Confining the equilibrium size of ²B₃u in three electrons on four charges 3/4 (60° rhombus)

Three electrons move in the continuum around fixed point charges: X(1), X(2), X(3) and X(4) go round a rhombus of side R, whose angle at X(1) is 60°. In atomic units Ĥ = h₁ + h₂ + h₃ + 1/r₁₂ + 1/r₁₃ + 1/r₂₃ + C/R, with h = −∇²/2 − (3/4)/r_X(1) − (3/4)/r_X(2) − (3/4)/r_X(3) − (3/4)/r_X(4). Here C/R is the centres' exact repulsion, so C is 5·(9/16)/1 + (9/16)/1.732 ≈ 3.137. The point group is D2h, with X(1) at (0.87, 0, 0)R, X(2) at (0, 0.50, 0)R, X(3) at (−0.87, 0, 0)R and X(4) at (0, −0.50, 0)R. E(R) is the lowest level in ²B₃u (transforming like x). Where is its minimum, with the shape held fixed?

Bounds are rounded outwards (lower ones down, upper ones up), and each chord's constant term comes from its rounded slope. Gaps and percentages come from the printed numbers, and the gaps are rounded up.

At each size, h is replaced by certified lower bounds on its levels, and 1/r₁₂ by the smaller (Q r₁₂ Q)⁻¹ on a set Q of orbital pairs. That is Bazley's lower bound on E, and it also gives a ρ below the next level. A normalized ψ of K correlated Gaussians gives the upper bound λ, with residual r = (Ĥ − λ)ψ. For a shift c that makes Ĥ + c positive, (Ĥ − E)(Ĥ − ρ)/(Ĥ + c) ≥ 0. This weighted form of Temple's inequality puts E within the gap μ(ρ + c)/(ρ − λ) of λ, for a certified μ ≥ ⟨r|(Ĥ + c)⁻¹|r⟩, rounded up far enough to cover the rounding of λ. An uncertified scan with a small basis locates the well and guides the choice of sizes. At R = 2.05, where ρ = −1.126 and c = 4.52:

K | λ | weighted gap
16 | −1.187 | 0.0120·3.394/0.061 ≤ 0.668
32 | −1.192 | 0.00402·3.394/0.066 ≤ 0.207
64 | −1.1933 | 0.00134·3.394/0.0673 ≤ 0.0676
128 | −1.1937 | 0.000342·3.394/0.0677 ≤ 0.0172

The well's lowest upper bound is U = −1.1937, at R = 2.05. Other sizes, each with its own c, can do with fewer Gaussians where they lie well above that:

R | Bazley | ρ | K | λ | weighted gap | best lower bound L | seconds
1.1 | −0.9602 | −0.951 | 64 | −0.916 | no bound | −0.9602 | 38
1.6 | −1.1896 | −1.125 | 128 | −1.1579 | 0.000323·4.815/0.0329 ≤ 0.0473 | −1.1896 | 190
2.05 | −1.2160 | −1.126 | 128 | −1.1937 | 0.000342·3.394/0.0677 ≤ 0.0172 | −1.2109 | 180
2.7 | −1.1827 | −1.112 | 128 | −1.1630 | 0.000320·2.847/0.0510 ≤ 0.0179 | −1.1809 | 160
4.2 | −1.0539 | −0.968 | 16 | −1.038 | 0.0105·2.506/0.070 ≤ 0.376 | −1.0539 | 16
9 | −0.8997 | −0.883 | 16 | −0.8904 | 0.00455·2.749/0.0074 ≤ 1.6903 | −0.8997 | 19

Scaling lengths by R turns R²Ĥ into a kinetic energy plus R times a fixed potential, so R²E is concave and lies above its chords. Between sizes a and b, R²(E − U) is therefore at least its own chord less |U|(R − a)(b − R). Give each size with L > U the reach w = R√((L − U)/|U|), rounded down. By Cauchy–Schwarz, E stays above U between two sizes whose reaches add up to more than the step between them:

R | L − U | w | w + next w, against the step
1.1 | 0.2335 | 0.486 | 0.5797 > 0.5
1.6 | 0.0041 | 0.0937 | —
2.05 | −0.0172 | no reach | —
2.7 | 0.0128 | 0.279 | 1.709 > 1.5
4.2 | 0.1398 | 1.43 | 5.89 > 4.8
9 | 0.2940 | 4.46 | —

Over 1.1 ≤ R ≤ 9, then, E is lowest between R = 1.6 and 2.7 (±26%), which proves a local minimum. The chords there, rounded down to R²E ≥ 4.2202 − 4.5410R and 6.0127 − 5.4154R, keep E above −1.222 and −1.220, so that minimum is in [−1.222, −1.1937]. Reaching R = 9 from there costs at least 0.2940. The minimum is between 0.3499 and 0.379 below separated centres with one 1s electron on a charge 3/4, one 1s electron on another charge 3/4 and one 1s electron on another charge 3/4 (−9/32 − 9/32 − 9/32 = −0.84375), a depth known to ±4.0%. Other ways of breaking up, or of changing shape, may lie lower.